Stark shift of furan-3-carbaldehyde at 3 kV/cm

Treat furan-3-carbaldehyde (SMILES O=Cc1ccoc1), with the dihedral C(also bonded to H and O)–C–C–O near 180°, as a rigid rotor with principal axes a, b and c, ignoring nuclear spin and any torsion or inversion (whose tunnelling can average away a component of a real dipole). Its calculated dipole (B3LYP/def2-SVPD) is 2.73 D along the a axis and 1.11 D along the b axis. With no angular momentum about the field, a state is a function of the field's direction n = (x, y, z) in the frame (a, b, c). In GHz, with its rounded rotational constants, a coupling of 0.5034 per D·kV/cm and L = −i n×∇ on the unit sphere,

H = 8.25 L_x² + 1.97 L_y² + 1.59 L_z² − 4.12x − 1.68y.

Bound its lowest eigenvalue E, and how well 3 kV/cm orients the dipole. All claims are about this model, not about experiment.

Bounds, including derived ones and any figure marked "at least", are rounded outwards (lower ones down, upper ones up), and the field term's minimum is rounded down. Gaps and percentages come from the printed bounds.

The field term alone gives E ≥ −4.44936. To use the kinetic energy, take Barta's bound E ≥ min Hψ/ψ with ψ = exp(k·n). The linear part of this local energy is (3.56k_x − 4.12)x + (9.84k_y − 1.68)y, when k_z = 0, and the rest is −8.25(n×k)_x² − 1.97(n×k)_y² − 1.59(n×k)_z². Cancelling the linear part, with k ≈ (1.16, 0.171, 0), proves E ≥ −2.88. The better choice k = (0.75, 0.14, 0) has

Hψ/ψ ≈ −1.45x − 0.3024y − 0.0312x² + 0.3339xy − 0.8944y² − 1.2698z².

Add 1.27(x² + y² + z² − 1), which is zero, and complete the squares:

1.239(x + 0.1348y − 0.5852)² + 0.3531(y − 0.1515)² + 0.000175z² − 1.7024.

Done in exact fractions, this gives E ≥ −1.703.

From above, k = (0.93, 0.16, 0) has |⟨n⟩| = coth 2|k| − 1/(2|k|) = 0.517118, with |k| = 0.943663, and energy (0.517118/0.943663)(1.78·0.93² + 4.92·0.16² − 4.12·0.93 − 1.68·0.16). Hence E ≤ −1.334.

For a convergent ladder, keep the spherical harmonics up to J, and within the rest replace the field term by its minimum, about −4.44936. That lowers H and leaves only shell J + 1 coupled; higher shells lie above 1.59(J + 2)(J + 3) − 4.44936. At J = 0 the coupled levels solve E = −4.12²/[3(−0.889 − E)] − 1.68²/[3(5.391 − E)], the rest of shell 1 lies at 5.771, and the bound is the least of all these.

J | lower | Ritz (upper) | gap/|E| | time
0 | −3.0 | 0 | 223% | 4 ms
1 | −1.40 | −1.25 | 11% | 6 ms
2 | −1.3460 | −1.3441 | 0.14% | 5 ms
3 | −1.3456422 | −1.3456333 | 0.00066% | 6 ms
4 | −1.3456412 | −1.3456411 | 7.4×10⁻⁶% | 7 ms

So the exponentials miss E by 27% from below and 0.87% from above, and the ladder passes them at J = 1 and J = 2. Second-order perturbation theory, −(4.12²/3.56 + 1.68²/9.84)/3 = −1.685, is too low by at least 0.33. Harmonic libration about the field, with quanta 3.762 and 5.050, gives half their sum less 4.44936, or −0.043, too high by at least 1.3. Taken alone, the dipole along a gives [−1.2724, −1.2723] and the dipole along b gives [−0.095021, −0.095020]; their sum is too low by at least 0.021.

E is concave in the field, and its slope against the relative field is −√(4.12² + 1.68²)⟨cos⟩, for the angle between dipole and field. At 2.97 and 3.03 kV/cm it is at least −1.32312 and −1.36828, against at most −1.34564 midway. So (−1.32312 + 1.34564)/0.01 ≤ √(4.12² + 1.68²)⟨cos⟩ ≤ (−1.34564 + 1.36828)/0.01, and for furan-3-carbaldehyde ⟨cos⟩ lies in [0.5061, 0.5089]. The last Ritz state has ⟨n⟩ = (0.513, 0.087, 0), uncertified, for a dipole along (0.926, 0.378, 0). The next eigenvalue of this H, 3.56 above E without a field, lies in [4.107018, 4.107020] by the last row's matrices, which is 5.45265 to 5.45267 above it.

Gaps and ratios use the printed bounds unless stated. Intermediate decimals and uncertified values are each rounded from full precision, but the libration estimate uses the printed ones. The comparisons with E use the table's best bounds, which are tighter than the worked exponentials'.